Bounds from closed walks for the mass-imbalanced Hubbard model on the decorated honeycomb lattice at n = 1

Spin-½ electrons move on an infinite two-dimensional lattice with sites A, B, C, D and E in each cell. Each cell's bonds, with the far end's cell offset in brackets, are A–C, B–C, B–D, B–E, D–A(1,0), E–A(0,1). Coordination numbers are 3 for A and B, and 2 for C, D and E.

  H = Σ_bonds [−t↑ T↑_ij − t↓ T↓_ij] + Σ_sites U d_i,

with T↑_ij = c†_i↑ c_j↑ + h.c., T↓_ij = c†_i↓ c_j↓ + h.c., n_i = n_i↑ + n_i↓ and d_i = n_i↑ n_i↓. Here t↑ = 1, t↓ = 0.8 and U = 3. There is n = 1 electron per site, with any magnetization, and e is the ground-state energy per site. What do closed walks prove about e and ⟨d⟩?

Bounds are rounded outwards (lower ones down, upper ones up). Gaps come from the printed bounds, as does the percentage after “at least”, which is rounded down.

The Langer–Mattis bound. The lattice is bipartite, with A and B on one side and C, D and E on the other, so averaging over particle–hole conjugation makes every ⟨n_iσ⟩ = ½. Then b_iσ = (2n_i,−σ − 1)c_iσ has {b, b†} = 1 and ⟨{c, b†}⟩ = 0, so c and b obey Pauli's principle as two orbitals would. Since d = (c†b + b†c)/4 + n_σ/2, H is quadratic in them apart from U/4 per site, and a level ε of the spin-up hopping matrix gives the block [[ε, 5/12], [5/12, 0]] for spin up and 0.8 times that for spin down, with U shared in the ratio of the hoppings. Filling the negative levels gives
  e ≥ 0.75 − avg √(0.81ε² + 0.5625),
where avg is the mean over that matrix's spectrum. The Fermi sea of the mean hopping in a staggered magnetic field ±Δ has ⟨d_i⟩ = ¼ − m_i², m_i being its staggered shift of ⟨n_i↑⟩. With |U|m² ≥ 2Δm − Δ²/|U|,
  e ≤ 0.75 + Δ²/3 − avg √(0.81ε² + Δ²).

At wave vector k the levels solve ε⁵ − 6ε³ + (6 − 2 cos k₁ − 2 cos k₂ − 2 cos(k₁ − k₂))ε = 0. Let w count the walks of j steps to each site. Then Σw², averaged over the start, is M_2j = avg ε^2j.
  From A (and likewise B), by j:
    1: 1 on D(−1,0), E(0,−1), C. Σw² = 3.
    2: 3 on A; 1 on B(−1,0), B(0,−1), B. Σw² = 12.
    3: 4 on D(−1,0), E(0,−1), C; 1 on C(−1,0), E(−1,0), C(0,−1), D(0,−1), D, E. Σw² = 54.
    4: 12 on A; 6 on B(−1,0), B(0,−1), B; 1 on A(−1,0), A(−1,1), A(0,−1), A(0,1), A(1,−1), A(1,0). Σw² = 258.
    5: 18 on D(−1,0), E(0,−1), C; 7 on C(−1,0), E(−1,0), C(0,−1), D(0,−1), D, E; 1 on D(−2,0), D(−2,1), D(−1,−1), E(−1,−1), C(−1,1), D(−1,1), E(0,−2), C(0,1), E(1,−2), C(1,−1), E(1,−1), C(1,0). Σw² = 1278.
    6: 54 on A; 32 on B(−1,0), B(0,−1), B; 9 on A(−1,0), A(−1,1), A(0,−1), A(0,1), A(1,−1), A(1,0); 2 on B(−1,−1), B(−1,1), B(1,−1); 1 on B(−2,0), B(−2,1), B(0,−2), B(0,1), B(1,−2), B(1,0). Σw² = 6492.
  From C (and likewise D and E), by j:
    1: 1 on A, B. Σw² = 2.
    2: 2 on C; 1 on D(−1,0), E(0,−1), D, E. Σw² = 8.
    3: 4 on A, B; 1 on B(−1,0), B(0,−1), A(0,1), A(1,0). Σw² = 36.
    4: 8 on C; 5 on D(−1,0), E(0,−1), D, E; 1 on C(−1,0), E(−1,0), D(−1,1), C(0,−1), D(0,−1), C(0,1), E(1,−1), C(1,0). Σw² = 172.
    5: 18 on A, B; 7 on B(−1,0), B(0,−1), A(0,1), A(1,0); 1 on A(−1,0), A(−1,1), B(−1,1), A(0,−1), B(0,1), A(1,−1), B(1,−1), B(1,0). Σw² = 852.
    6: 36 on C; 25 on 4 sites; 8 on 8 sites; 2 on C(−1,1), C(1,−1); 1 on 12 sites. Σw² = 4328.
So M_2 = (2 × 3 + 3 × 2)/5 = 2.4, M_4 = (2 × 12 + 3 × 8)/5 = 9.6, M_6 = (2 × 54 + 3 × 36)/5 = 43.2, M_8 = (2 × 258 + 3 × 172)/5 = 206.4, M_10 = 1022.4 and M_12 = 5193.6.

In x = ε², the square root has negative even derivatives and positive odd ones. So Gauss's quadrature overestimates its mean, and Radau's, with an extra node at x = 0, underestimates it.
  One Gauss node, at M_2: e ≥ 0.75 − √(0.81 × 2.4 + 0.5625) ≥ −0.8332.
  One Radau node, at M_4/M_2 = 4 with weight M_2²/M_4 = 0.6, and Δ = 1.1: 0.75 + 121/300 − (0.4) × 1.1 − (0.6)√(0.81 × 4 + 1.21) gives e ≤ −0.5523.
More nodes are zeros of the orthogonal polynomials P_(j+1) = εP_j − a_j P_(j−1), with a_j = 2.4, 1.6, 1.25, 1.75, 8/7, 33/14. Each sum is of weight × square root, and its bound is certified from unrounded values.
  Gauss, to M_6: 4x² − 21x + 12 = 0 at 0.65253 and 4.59747; 0.55704 × 1.04453 + 0.44296 × 2.07037 ≈ 1.49894, so e ≥ −0.7490.
  Radau, to M_8, Δ = 1.01: x² − 7x + 10 = 0 at 2.00000 and 5.00000; 0.28000 × 1.01000 + 0.40000 × 1.62484 + 0.32000 × 2.25169 ≈ 1.65328, so e ≤ −0.5632.
  Gauss, to M_10: 7x³ − 57x² + 112x − 24 = 0 at 0.24358, 2.71524 and 5.18404; 0.38634 × 0.87166 + 0.35456 × 1.66188 + 0.25910 × 2.18210 ≈ 1.49138, so e ≥ −0.7414.
  Radau, to M_12, Δ = 1: 2x³ − 21x² + 65x − 54 = 0 at 1.32958, 3.73849 and 5.43194; 0.24445 × 1.00000 + 0.29692 × 1.44117 + 0.28702 × 2.00703 + 0.17161 × 2.32376 ≈ 1.64720, so e ≤ −0.5638.
Walks of 16 steps give −0.7402 ≤ e ≤ −0.5639, and of 24 or 32 steps give −0.7400 ≤ e ≤ −0.5639, in <0.1 s. By Radau's rule the lower formula is at most −0.7399.

Anderson's bound instead spreads one cell of H − μN over equivalent terms of an operator h on the sites A00 B00 C00 D00 E00 A01, numbered from 1, and takes its lowest level over all particle numbers. Sites are named by position, so B10 is site B of cell (1,0). The best weights, at μ = 1.5, round to
  h = −0.62(T↓_13 + T↓_56)/2 − 2.99(T↓_23 + T↓_25)/2 − 1.19 T↓_24 − 0.62(T↑_13 + T↑_56)/2 − 3.81(T↑_23 + T↑_25)/2 − 1.57 T↑_24 − 0.46(d_1 + d_6)/2 + 6.46 d_2 + 7.61(d_3 + d_5)/2 + 1.39 d_4 + 0.23(n_1 + n_6)/2 − 3.23 n_2 − 3.8(n_3 + n_5)/2 − 0.7 n_4.
With 0, 1, 2, … electrons the lowest levels are about 0.00, −5.66, −8.99, −10.39, −11.066, −11.114, −11.114, −11.114, −11.066, −10.40, −9.00, −5.66, 0.00. The proved minimum gives e ≥ [−11.1143 + 1.5 × 5]/5 ≥ −0.7229.
Below, U varies, and the best bounds' gap is relative to |upper bound|.
U | Langer–Mattis | cluster | upper bound | gap
0.75 | −1.0400 | −1.0926 | −1.0000 | 4.0%
1.5 | −0.9227 | −0.9535 | −0.8321 | 11%
3 | −0.7400 | −0.7229 | −0.5639 | 28%
6 | −0.5103 | −0.4355 | −0.3125 | 39%
12 | −0.2996 | −0.2233 | −0.1604 | 39%
The cluster is better at U = 3, 6 and 12. At large U the two formulas tend to −3.888/|U| and −1.944/|U|.

At U = 3, a matrix-product state of bond dimension 120 on independent strips improves the upper bound to −0.6033, so at least 22% of the gap between the two 32-step bounds lies on the upper side. Thus −0.7229 ≤ e ≤ −0.6033. The lower bound comes from the cluster, as worked above. Since e is concave in U with slope ⟨d⟩, the chord to U = 6 gives ⟨d⟩ ≥ (−0.4355 + 0.6033)/3 ≥ 0.055, and that to U = 0.75 gives ⟨d⟩ ≤ (−0.6033 + 1.0400)/2.25 ≤ 0.195. Uncertified, the lower formula's slope is 0.103, and the best trial state has 0.118.